4 + 4 unequal charges on the sphere S² with the Yukawa repulsion exp(−2r)/r

8 classical particles lie on the unit sphere in ℝ³: 4 of kind A with charge q = 1 and 4 of kind B with charge q = 3. A pair at chord distance r has the energy qq′ times exp(−2r)/r. Enclose the lowest total energy E₀.

Bounds are rounded outwards (lower ones down, upper ones up). Unless stated otherwise, gaps come from the printed bounds.

Write exp(−2r)/r as f(t), with t = x·y = 1 − r²/2. The zonal polynomials of S² are P₁ = t, P₂ = (3t² − 1)/2, P₃ = (5t³ − 3t)/2, P₄ = (35t⁴ − 30t² + 3)/8, … By the addition theorem, Σ_ij z_i z_j P_k(t_ij) ≥ 0 for any weights z.

First take z = q. Then any h = Σ c_k P_k ≤ f with c₁, c₂, … ≥ 0 gives E₀ ≥ [256c₀ − 40h(1)]/2, as Σq = 16 and Σq² = 40. That is the Delsarte–Yudin problem for M = 32/5 ≈ 6.4 equal particles. If their low multipoles vanished, a particle's partners would have Σ t^j = M⟨t^j⟩ − 1, with the uniform average ⟨t^j⟩, that is −1, 1.1333, −1, 0.28, … The best h of degree m touches f at the nodes t of their Gauss or Radau rule, with weights w, and proves 20 Σ w f. The table uses the unrounded t and w.
m | t (w) | f(t) | lower bound
1 | −5/27 (5.4) | 0.02988 | 3.22
2 | −1 (1.13), 1/33 (4.27) | 0.009158, 0.04432 | 3.991
3 | −0.895 (1.39), 0.062 (4.01) | 0.01046, 0.04718 | 4.071

A single h touches f at the same t for all pairs, whatever their charges. Instead give pairs of the kinds a and b their own h_ab = c_ab + Σ G_k[a, b] P_k ≤ f. If the matrices G_k are positive semidefinite, each multipole term T_k = ½ Σ_ij q_i q_j G_k[a_i, a_j] P_k(t_ij) is nonnegative, and E is a constant plus Σ_pairs qq′(f − h_ab) + Σ T_k. A certificate of degree 3, checked in interval arithmetic, is
h_AA = 0.093065 + 0.1814 P₁ + 0.14324 P₂ + 0.07015 P₃
h_AB = 0.078491 + 0.12537 P₁ + 0.07718 P₂ + 0.02388 P₃
h_BB = 0.062347 + 0.08665 P₁ + 0.04159 P₂ + 0.00813 P₃
The G_k pass an exact positivity test, with determinants 6.7×10⁻⁷, 6.0×10⁻⁷, 6.5×10⁻⁸. The constant is qq′c_ab for each pair, less ½q² Σ_k G_k[a, a] for each particle:
E₀ ≥ 6 × 0.093065 + 48 × 0.078491 + 54 × 0.062347 − 2 × 0.39479 − 18 × 0.13637 = 4.448456.

Semidefinite programs give the best certificates. The middle columns are the dual optimum's nearest shell with at least 0.05 partners, as t (partners), and are uncertified.
degree | A around A | A around B | B around B | lower bound | seconds
1 | 0.012 (3) | −0.119 (4) | −0.261 (3) | 3.28 | 0.07
2 | 0.33 (2.99) | 0.135 (2.72) | −0.101 (2.69) | 4.171 | 0.1
3 | 0.519 (1.46) | 0.23 (2.7) | −0.1 (2.42) | 4.4487 | 0.1
4 | 0.495 (1.71) | 0.235 (2.53) | −0.087 (2.47) | 4.4516 | 0.2
7 | 0.483 (1.05) | 0.238 (2.97) | −0.064 (2.01) | 4.462689 | 0.3
14 | 0.483 (1.05) | 0.238 (2.97) | −0.064 (2.01) | 4.462689 | 0.6

The best of 800 numerical descents (point group D2d) has its nearest pairs in these ranges (up to four in a row).
pairs | t (partners) | energy of all such pairs
A around A | 0.48 (1), −0.74 (2) | 0.309861
A around B | 0.26 to 0.23 (3), −0.72 (1) | 2.641367
B around B | −0.07 (2), −0.86 (1) | 1.512113
So 4.462689 ≤ E₀ ≤ 4.463341. Relative to the upper bound, the gap is 8.8% with a single h of degree 3, and with matrices 27% at degree 1, 6.5% at 2, 0.33% at 3, 0.26% at 4, 0.015% at 7 and 0.015% at 14.

From unrounded values, the last gap comes from f − h on AB pairs (62%), T₂ (19%), f − h on BB pairs (11%), T₃ (5%) and other terms, each no larger (3% in all). In the degree-14 certificate, the top eigenvectors of G₁, G₂, …, times the charges, weight a B 2.02, 1.54, 0.9, −0.07, −1.39 times as much as an A, against the charge ratio 3.